One qubit and three modes with longitudinal and rotating-wave coupling

With Pauli matrices X, Y, Z and untruncated oscillators a, b and c, in units of a's quantum,
H = a†a + 2b†b + 0.5c†c + 0.4Z(a + a†) + 0.5Z(b + b†) + [(0.6X − 0.6iY)c† + h.c.].
Bound the ground energy E from below, by sums of squares and by constraints on the ground state's moments.

Bounds are rounded outwards (lower ones down, upper ones up). Gaps and percentages come from the printed numbers, unless stated otherwise.

H is real and commutes with Z(−1)^(c†c). A Ritz state with up to 8 quanta gives E ≤ −1.09219190, which is S ≈ 1.09 below the uncoupled level at 0. Dropping the squares A†A with A = 0.4Z + a, 2A†A with A = 0.25Z + b and 0.5A†A with A = 1.2X − 1.2iY + c leaves −1.725 − 1.44Z, so E ≥ −3.1650, a gap of 1.9 S.

Any other squares A†A may be dropped too, if what remains acts on the qubit alone. Letting A combine a, a†, b, b†, c, c† and qubit operators of the same symmetry gives −1.9339, closing 59% of that gap. Further terms in A, the best pair first, with the runners-up in brackets:
Zc and Zc†: −1.2768, 91% closed (in their place, the pair with Xc would reach about −1.7498 and that with iYc −1.7498).
Xa and Xa†: −1.1661, 96% closed (in their place, the pair with iYa would reach about −1.1661 and that with Xb −1.2084).
Xb and Xb†: −1.1045, 99% closed (in their place, the pair with iYb would reach about −1.1467 and that with iYa −1.1646).

Pruned and rounded, such a certificate is H = R + Σ Qᵢⱼvᵢ†vⱼ, with Q positive semidefinite and given by its lower triangle:
v = (Z, a, b),
Q = [0.13; 0, 0.01; 0.5, 0, 2].
v = (X, iY, c, c†, Xa, Xa†, Zc, Zc†),
Q = [0.03; 0.12, 0.77; −0.05, −0.3, 0.13; 0.05, 0.3, −0.12, 0.12; 0.03, −0.25, 0.06, −0.06, 0.95; −0.03, −0.15, 0.06, −0.06, 0, 0.04; 0.05, 0.3, −0.12, 0.12, −0.06, −0.06, 0.13; 0.05, 0.3, −0.12, 0.12, −0.06, −0.06, 0.12, 0.12].
Expanding reproduces H's terms with oscillators, for example:
Za: 0.25 + 0.15 = 0.4
Zb: 0.5
Xc: −0.05 + 0.05 + 0.3 + 0.3 = 0.6
iYc: −0.05 + 0.05 + 0.3 + 0.3 = 0.6
a†a: 0.01 + 0.95 + 0.04 = 1
b†b: 2
c†c: 0.13 + 0.12 + 0.13 + 0.12 = 0.5
a: 0.03 − 0.03 = 0
c²: −0.12 + 0.12 = 0
Xac: 0.06 − 0.06 = 0
What remains is R = −1.21, so E ≥ −1.21. This short version closes 94% of the first gap.

Allowing every A that is linear in the oscillators is the same as minimizing ⟨H⟩ over moments of degree 2 with all ⟨A†A⟩ ≥ 0, and gives −1.1006. An eigenstate also has ⟨[H, O]⟩ = 0, which that optimum violates. Of the most violated cases, these four gain most, with shares from unrounded bounds:
[H, Za] = −0.4 − Za − 1.2(Xac − Xc†a) − 1.2i(Yac + Yc†a) has the mean 0.029. Imposed alone, it closes 2.7% of what is left.
[H, Zb] = −0.5 − 2Zb − 1.2(Xbc − Xc†b) − 1.2i(Ybc + Yc†b) has the mean 0.028. Imposed alone, it closes 2.0% of what is left.
[H, iYc] = −0.6 − 0.6Z − 0.5iYc + 0.8(Xac + Xa†c) + Xbc + Xb†c − 1.2(Zc² + Zc†c) has the mean −0.0036. Imposed alone, it closes under 1% of what is left.
[H, Xc] = −0.6 − 0.6Z − 0.5Xc + 0.8i(Yac + Ya†c) + i(Ybc + Yb†c) + 1.2(Zc² − Zc†c) has the mean −0.0036. Imposed alone, it closes under 1% of what is left.
A ground state has ⟨O†[H, O]⟩ ≥ 0 as well, since O cannot lower its energy. The cases that limit the fourth moments are
O = a²: ⟨0.8Za†²a + 2a†²a²⟩ ≤ 0.
O = ab: ⟨0.5Za†b†a + 0.4Za†b†b + 3a†b†ab⟩ ≤ 0.
O = ac: ⟨0.6Xa†c†a − 0.6iYa†c†a + 0.4Za†c†c + 1.5a†c†ac⟩ ≤ 0.
O = b²: ⟨Zb†²b + 4b†²b²⟩ ≤ 0.
O = bc: ⟨0.6Xb†c†b − 0.6iYb†c†b + 0.5Zb†c†c + 2.5b†c†bc⟩ ≤ 0.
O = c²: ⟨1.2Xc†²c − 1.2iYc†²c + c†²c²⟩ ≤ 0.

In the table O runs over the products whose commutator fits the degree, and ⟨Oᵢ†[H, Oⱼ]⟩ is a positive matrix.
constraints | moments | lower bound | gap/S | time
degree 2: squares | 31 | −1.1006 | 0.0077 | 10 ms
and [H, O] | 31 | −1.1002 | 0.0073 | 20 ms
and O†[H, O] | 31 | −1.1002 | 0.0073 | 30 ms
degree 4: squares alone | 219 | −1.1006 | 0.0077 | 0.1 s
and O†[H, O] for O = a², ab, ac, b², bc, c² | 219 | −1.0975 | 0.0049 | 0.1 s
and [H, O] | 219 | −1.0975 | 0.0049 | 0.1 s
and O†[H, O] | 219 | −1.09219192* | 1.8e-8 | 0.3 s
*Proved, but the solver was too inaccurate to tell whether these constraints give more.
Squares of degree 4 alone gain nothing, as their quartic terms cannot cancel. The solver's residuals are bounded with the ground state's ‖aᵏψ‖ ≤ 0.4ᵏ, ‖bᵏψ‖ ≤ 0.25ᵏ and ‖cᵏψ‖ ≤ 2.4ᵏ, which follow from taking those powers for O. Maximizing ⟨H⟩ under the last row's constraints gives E ≤ −1.075 with no trial state.

With ⟨H⟩ held below the Ritz bound, the sixth row encloses these moments of the equal mixture of ground states:
moment | first row's optimum (uncertified) | proved
⟨Za⟩ | −0.144 | [−0.15, −0.12]
⟨Zb⟩ | −0.127 | [−0.13, −0.11]
⟨Xc⟩ | −0.510 | [−0.60, −0.44]
⟨iYc⟩ | −0.510 | [−0.60, −0.44]
⟨a²⟩ | 0.058 | [0.049, 0.059]
⟨a†a⟩ | 0.026 | [0.020, 0.031]
⟨b†b⟩ | 0.018 | [0.014, 0.020]
⟨c†c⟩ | 0.607 | [0.36, 0.89]